Partition function of an Ising ferromagnet on a Möbius ladder of 5 rungs

Spins σ = ±1 on sites a to j have H = −ΣJσσ′ over 15 bonds.
J = 1: ab, af, aj, bc, bg, cd, ch, de, di, ef, ej, fg, gh, hi, ij
Bound ln Z at kT = 1.

Bounds are rounded outwards (lower ones down, upper ones up), and the gaps between them come from the printed numbers.

As a trial state, keep only the tree aj, bg, ch, di, ef, ej, gh, hi, ij. Correlations multiply along it, with t = tanh(1) = 0.7616, so the other bonds' J⟨σσ⟩ are: ab via jihg, t⁵; af via je, t³; bc via gh, t³; cd via hi, t³; de via ij, t³; fg via ejih, t⁵. Gibbs–Bogoliubov adds (4t³ + 2t⁵)/T to 10 ln 2 + 9 ln cosh(1), so ln Z ≥ 13.114. Retuning the tree's correlations gives 15.707, with ej moving most, to 0.999.

If a random tree contains each bond with probability ρ, then H is the mean of tree models with couplings J/ρ, and convexity bounds ln Z from above. With the two trees
af, bc, cd, ch, de, ef, ej, gh, ij
ab, aj, bg, ch, di, ef, fg, hi, ij
equally likely, ln Z ≤ 10 ln 2 + 6 ln cosh(2) + 3 ln cosh(1) ≤ 16.183. Over all 1,815 spanning trees, ρ is the effective resistance: 19/33 on af, bg, ch, di, ej; 101/165 on ab, aj, bc, cd, de, ef, fg, gh, hi, ij. That gives 16.010.

Any n sites can hold Σρ ≤ n − 1, and within that limit the best ρ evens out |J|/ρ. The densest part is the whole graph, with Σ|J| = 15 for nine tree bonds. So ln Z ≤ 10 ln 2 + 9 ln cosh(5/3) ≤ 16.009, whatever the signs.

Splitting Z by the relative signs of some spins merges them into one, which feels the sum of their fields. Each line bounds one branch's ln Z with its own best ρ, after any constant ΣJσσ′/T among the merged spins.
a = e: field b + d + 2f + 2j; 9 ln 2 + 2 ln cosh(2) + 6 ln cosh(11/6) ≤ 15.881
a = −e: field b − d; 9 ln 2 + 6 ln cosh(3/2) + 2 ln cosh(1) ≤ 12.239
a = e = c: field 2b + 2d + 2f + h + 2j; 8 ln 2 + 7 ln cosh(15/7) ≤ 15.789
a = e = −c: field 2f − h + 2j; 8 ln 2 + 2 ln cosh(2) + 3 ln cosh(5/3) + 2 ln cosh(1) ≤ 12.089
a = −e = c: field 2b + h; 8 ln 2 + ln cosh(2) + 2 ln cosh(3/2) + 4 ln cosh(1) ≤ 10.317
a = −e = −c: field −2d − h; 8 ln 2 + ln cosh(2) + 2 ln cosh(3/2) + 4 ln cosh(1) ≤ 10.317
a = e = c = g: field 3b + 2d + 3f + 2h + 2j; 7 ln 2 + 2 ln cosh(3) + 4 ln cosh(9/4) ≤ 15.7423
a = e = c = −g: field b + 2d + f + 2j; 7 ln 2 + 3 ln cosh(2) + 3 ln cosh(1) ≤ 10.1284
a = e = −c = g: field b + 3f + 2j; 7 ln 2 + ln cosh(3) + ln cosh(2) + 4 ln cosh(1) ≤ 10.2215
a = e = −c = −g: field −b + f − 2h + 2j; 7 ln 2 + 3 ln cosh(2) + 3 ln cosh(1) ≤ 10.1284
a = −e = c = g: field 3b + f + 2h; 7 ln 2 + ln cosh(3) + ln cosh(2) + 4 ln cosh(1) ≤ 10.2215
a = −e = c = −g: field b − f; 7 ln 2 + 5 ln cosh(1) ≤ 7.0210
a = −e = −c = g: field b − 2d + f; 7 ln 2 + ln cosh(2) + 5 ln cosh(1) ≤ 8.3460
a = −e = −c = −g: field −b − 2d − f − 2h; 7 ln 2 + 3 ln cosh(2) + 3 ln cosh(1) ≤ 10.1284
The table sums Z over these branches and those of further splits, giving each its own retuned tree for the lower bound. The spins are picked greedily for the upper bound, in an untimed search. Gaps are relative to ln Z − 10 ln 2, which by enumeration is 8.795.
spins merged | ln Z ≥ | ln Z ≤ | gap | time
ae | 15.720 | 15.907 | 2.1% | 0.08 s
aec | 15.723 | 15.822 | 1.1% | 0.1 s
aecg | 15.725 | 15.762 | 0.42% | 0.1 s
aecgi | 15.726 | 15.727 | 0.011% | 0.03 s

Of five rings of 4 bonds, none is frustrated. Enumeration gives the levels −15 (×2), −9 (×20), −7 (×40), −5 (×80), … and ln Z = 15.726. Bethe's choice ρ = 1 gives 13.438, which the bounds already show to be too low. At other temperatures, without branching, ln Z is bounded as follows.
T | tree ≥ | exact | reweighted ≤
4 | 7.22 | 7.42 | 7.70
2 | 8.61 | 9.10 | 9.76
1/2 | 30.69 | 30.69 | 30.71
1/4 | 60.69 | 60.69 | 60.70